Ising model on the cubic lattice of linked octahedra, with J₁, J₂, J₃, J₄ and J₆

The infinite cubic lattice of linked octahedra consists of the integer points (x, y, z) with exactly two coordinates divisible by 3, with metric R² = x² + y² + z². Each site has a spin σ = ±1, and H = Σ J σᵢσⱼ, counting each pair once, with couplings labelled by symmetry class.

class | R² | example | pairs per site
1 | 1 | (1,0,0) to (2,0,0) | 1/2
2 | 2 | (1,0,0) to (0,1,0) | 2
3 | 4 | (−1,0,0) to (1,0,0) | 1/2
4 | 5 | (2,0,0) to (0,1,0) | 4
6 | 9 | (0,1,0) to (3,1,0) | 2

Bound the ground-state energy per site, E₀, for (J₁, J₂, J₃, J₄, J₆) = (−3, 2, 1, −1, −1), (−3, 2, 1, 1, 1), (12, 2, −5, −4, −1) and (5, 5, 4, 3, 2).

With spatial averages C = ⟨σᵢσⱼ⟩, the energy per site is E = (1/2)J₁C₁ + 2J₂C₂ + (1/2)J₃C₃ + 4J₄C₄ + 2J₆C₆. An inequality that holds in every state of a small cluster can be averaged over all the cluster's symmetry images. That makes it a linear constraint on these moments in any configuration, periodic or not. Below, a, b, c, … are the values on a cluster's sites, in order, and brackets give the classes of their pairs. Each step adds a constraint that the last optimum violates, and minimizes E again. The steps were picked from a wider search, with the final certificate known.

For (−3, 2, 1, −1, −1), E = −(3/2)C₁ + 4C₂ + (1/2)C₃ − 4C₄ − 2C₆. Term by term, E ≥ −12 at the moments (C₁, C₂, C₃, C₄, C₆) = (1, −1, −1, 1, 1).
On the triangle a (1,0,0), b (0,1,0), c (3,1,0) [ab in class 2; ac in 4; bc in 6], ⟨(a+b−c)²⟩ = 3 + 2C₂ − 2C₄ − 2C₆ ≥ 1, as the sum is odd, so L₁ = 1 + C₂ − C₄ − C₆ ≥ 0. It was −2 at the last optimum; now linear programming gives E ≥ −8 at (1, −1, −1, 1, −1).
On the triangle a (1,0,0), b (2,0,0), c (0,1,0) [ab in 1; ac in 2; bc in 4], (a−b+c)² ≥ 1 gives L₂ = 1 − C₁ + C₂ − C₄ ≥ 0. It was −2; now E ≥ −5 at (−1, −1, −1, 1, −1).
On (−1,0,0), (1,0,0), (0,2,0) [ab in 3; ac, bc in 4], (a+b−c)² ≥ 1 gives L₃ = 1 + C₃ − 2C₄ ≥ 0. It was −2; now E ≥ −9/2 at (0, −1, −1, 0, 0).
On (−1,0,0), (1,0,0), (0,1,0) [ac, bc in 2; ab in 3], (a+b+c)² ≥ 1 gives L₄ = 1 + 2C₂ + C₃ ≥ 0. It was −2; now E ≥ −4 at (1, 0, −1, 0, 1).
The certificate is E + 4 = 2L₁ + (3/2)L₂ + (1/4)L₃ + (1/4)L₄, in which no term is negative. From above, a search of periodic cells suggests σ = −1 only at (1,0,0), (2,0,0), (0,1,0), (3,1,0), (0,2,0), (3,2,0), (1,3,0), (2,3,0), (0,0,1), (3,0,1), (0,3,1), (3,3,1), (0,0,2), (3,0,2), (0,3,2), (3,3,2), (1,0,3), (2,0,3), (0,1,3), (3,1,3), (0,2,3), (3,2,3), (1,3,3), (2,3,3), with periods (6,0,0), (0,6,0), (0,0,6) (48-site cell). Per cell 0 of 24, 48 of 96, 24 of 24, 96 of 192 and 0 of 96 pairs are antiparallel, which matches the optimum, so E₀ = −4.
Relative to the ordering energy (a uniformly random configuration’s energy minus this one’s), 4, the gap went 200%, 100%, 25%, 13%, 0, and dropping one constraint reopens it to 100% (L₁), 75% (L₂), 13% (L₃) or 13% (L₄). For general couplings the multipliers are −2J₆ on L₁, −J₁/2 on L₂, (J₁ − 8J₄ + 4J₆)/4 on L₃, (J₁ + 4J₂ + 4J₆)/4 on L₄ and (J₃ + 4J₄ − J₁ − 2J₂ − 4J₆)/2 on (1 + C₃). Varying J₃ alone, the proof holds for J₃ ≥ 1.

For (−3, 2, 1, 1, 1), E = −(3/2)C₁ + 4C₂ + (1/2)C₃ + 4C₄ + 2C₆. With L₁ to L₄, E ≥ −11 at (1, −1, 1, −1, −1).
On the sites of L₁, (a+b+c)² ≥ 1 gives L₅ = 1 + C₂ + C₄ + C₆ ≥ 0. It was −2; now E ≥ −7 at (1, −1, 1, −1, 1).
On (2,0,0), (0,1,0), (0,0,1) [bc in 2; ab, ac in 4], (a+b+c)² ≥ 1 gives L₆ = 1 + C₂ + 2C₄ ≥ 0. It was −2; now E ≥ −5 at (1, −1/3, −1/3, −1/3, −1/3).
On a (0,−1,0), b (−1,0,0), c (1,0,0), d (0,1,0), e (0,0,1) [ab, ac, ae, bd, be, cd, ce, de in 2; ad, bc in 3], ⟨(a+b+c+d+e)²⟩ = 5 + 16C₂ + 4C₃ ≥ 1, so L₇ = 1 + 4C₂ + C₃ ≥ 0. It was −2/3, but (1, 0, −1, −1/2, −1/2) still reaches −5.
On the sites of L₃, (a+b+c)² ≥ 1 gives L₈ = 1 + C₃ + 2C₄ ≥ 0. It was −1; now E ≥ −24/5 at (1, −1/5, −1/5, −2/5, −2/5).
On the sites of L₂, (b+c−a)² ≥ 1 gives L₉ = 1 − C₁ − C₂ + C₄ ≥ 0. It was −1/5; now E ≥ −14/3 at (1, −1/3, 1/3, −1/3, −1/3).
The certificate is E + 14/3 = 2L₅ + (2/3)L₆ + (1/2)L₇ + (2/3)L₉ + (5/6)(1 − C₁). Take σ = −1 only at (0,0,−1), (0,1,0), (0,2,0), (−1,3,0), (1,3,0), (2,3,0), (0,0,1), (0,0,2), (0,−1,3), (1,3,3), (0,4,3), (0,0,4), with periods (3,0,3), (3,0,−3), (0,6,0) (24-site cell). Per cell 0 of 12, 32 of 48, 4 of 12, 64 of 96 and 32 of 48 pairs are antiparallel, which matches the optimum, so E₀ = −14/3.
Relative to the ordering energy, 14/3, the gap went 136%, 50%, 7.1%, 7.1%, 2.9%, 0, and dropping one constraint reopens it to 29% (L₅), 13% (L₆), 7.1% (L₇) or 2.9% (L₉). The simpler choice of σ = −1 only where x − y + z ≡ 1, 2 mod 6 (12-site cell) has moments (1, 0, −1, 0, −1), so the certificate's nonzero term is L₆ = 1, and it lies (2/3)·1 = 2/3 above the lower bound.

For (12, 2, −5, −4, −1), E = 6C₁ + 4C₂ − (5/2)C₃ − 16C₄ − 2C₆. With L₁ to L₉, E ≥ −51/2 at (−1, −1/2, 1, 1, −1/2).
On the sites of L₆, (b+c−a)² ≥ 1 gives L₁₀ = 1 + C₂ − 2C₄ ≥ 0. It was −3/2; now E ≥ −45/2 at (−1, 1, 1, 1, 1).
On the sites of L₂, (a+b−c)² ≥ 1 gives L₁₁ = 1 + C₁ − C₂ − C₄ ≥ 0. It was −2; now E ≥ −95/6 at (−1, −1/3, 1, 1/3, 1/3).
The certificate is E + 95/6 = 2L₁ + (16/3)L₁₀ + (10/3)L₁₁ + (8/3)(1 + C₁) + (5/2)(1 − C₃). Take σ = −1 only at (0,0,−1), (0,3,−1), (0,−1,0), (2,0,0), (0,1,0), (2,3,0), (0,0,1), (0,3,1), (0,−1,3), (1,0,3), (0,1,3), (1,3,3), with periods (3,0,3), (3,0,−3), (0,6,0) (24-site cell). Per cell 12 of 12, 32 of 48, 0 of 12, 32 of 96 and 16 of 48 pairs are antiparallel, which matches the optimum, so E₀ = −95/6.
Relative to the ordering energy, 95/6, the gap went 61%, 42%, 0, and dropping one constraint reopens it to 8.4% (L₁), 42% (L₁₀) or 42% (L₁₁). As C₆ = 1/3 − L₁ + (2/3)L₁₀ − (1/3)L₁₁ + (1/3)(1 + C₁), any configuration within ε of E₀ has 1/3 − (1/2)ε ≤ C₆ ≤ 1/3 + (1/8)ε.

For (5, 5, 4, 3, 2), E = (5/2)C₁ + 10C₂ + 2C₃ + 12C₄ + 4C₆. With L₁ to L₁₁, E ≥ −113/10 at (−1, −1/5, −1/5, −2/5, −2/5).
On the sites of L₂, (a+b+c)² ≥ 1 gives L₁₂ = 1 + C₁ + C₂ + C₄ ≥ 0. It was −3/5; now E ≥ −49/5 at (−2/5, −1/5, −1/5, −2/5, −2/5).
On a (0,−1,0), b (−1,0,0), c (1,0,0), d (0,1,0), e (0,0,2) [ab, ac, bd, cd in 2; ad, bc in 3; ae, be, ce, de in 4], ⟨(a+b+c+d+e)²⟩ = 5 + 8C₂ + 4C₃ + 8C₄ ≥ 1, so L₁₃ = 1 + 2C₂ + C₃ + 2C₄ ≥ 0. It was −2/5; now E ≥ −37/4 at (−1/2, 0, 0, −1/2, −1/2).
On a (0,0,−1), b (0,−1,0), c (1,0,0), d (2,0,0), e (0,1,0), f (0,0,1) [cd in 1; ab, ac, ae, bc, bf, ce, cf, ef in 2; af, be in 3; ad, bd, de, df in 4], ⟨(a+b+c+2d+e+f)²⟩ = 9 + 4C₁ + 16C₂ + 4C₃ + 16C₄ ≥ 1, so L₁₄ = 2 + C₁ + 4C₂ + C₃ + 4C₄ ≥ 0. It was −1/2; now E ≥ −87/10 at (−3/5, 1/5, 1/5, −3/5, −3/5).
On a (0,0,−1), b (0,−1,0), c (−2,0,0), d (−1,0,0), e (1,0,0), f (2,0,0), g (0,1,0), k (0,0,1), add these lines, whose means follow the arrows:
  12(cd + ef) → 24C₁
  6(ab + ag + bk + gk) + 4(ad + ae + bd + be + dg + dk + eg + ek) → 56C₂
  6(ak + bg) + 4de → 16C₃
  9(ac + af + bc + bf + cg + ck + fg + fk) → 72C₄
Over 2⁸ states the least sum is −40, so L₁₅ = 5 + 3C₁ + 7C₂ + 2C₃ + 9C₄ ≥ 0. It was −2/5; now E ≥ −17/2 at (−1, 0, −1, 0, −1).
The certificate is E + 17/2 = 4L₅ + (1/2)L₈ + (1/2)L₁₂ + (1/2)L₁₄ + (1/2)L₁₅. Take σ = −1 only at (−1,0,0), (2,0,0), (0,1,0), (3,2,0), (1,3,0), (0,4,0), (0,0,1), (3,0,2), (0,3,2), (1,0,3), (0,2,3), (0,0,4), with periods (3,3,3), (3,−3,3), (−3,3,3) (24-site cell). Per cell 12 of 12, 24 of 48, 12 of 12, 48 of 96 and 48 of 48 pairs are antiparallel, which matches the optimum, so E₀ = −17/2.
Relative to the ordering energy, 17/2, the gap went 33%, 15%, 8.8%, 2.4%, 0, and dropping one constraint reopens it to 21% (L₅), 2.9% (L₈) or 2.4% (L₁₅). Dropping just L₁₂ or L₁₄ costs nothing. For general couplings the multipliers are 2J₆ on L₅, (J₁ + 3J₃ − 8J₄ + 4J₆)/2 on L₈, (3J₁ + 2J₂ + 5J₃ − 20J₄ + 8J₆)/2 on L₁₂, (J₁ + 4J₂ + 4J₃ − 16J₄ + 4J₆)/2 on L₁₄ and (12J₄ − J₁ − 2J₂ − 3J₃ − 4J₆)/2 on L₁₅. Varying J₆ alone, the proof holds for 15/8 ≤ J₆ ≤ 9/4.

The searches whose results were kept took 1 s.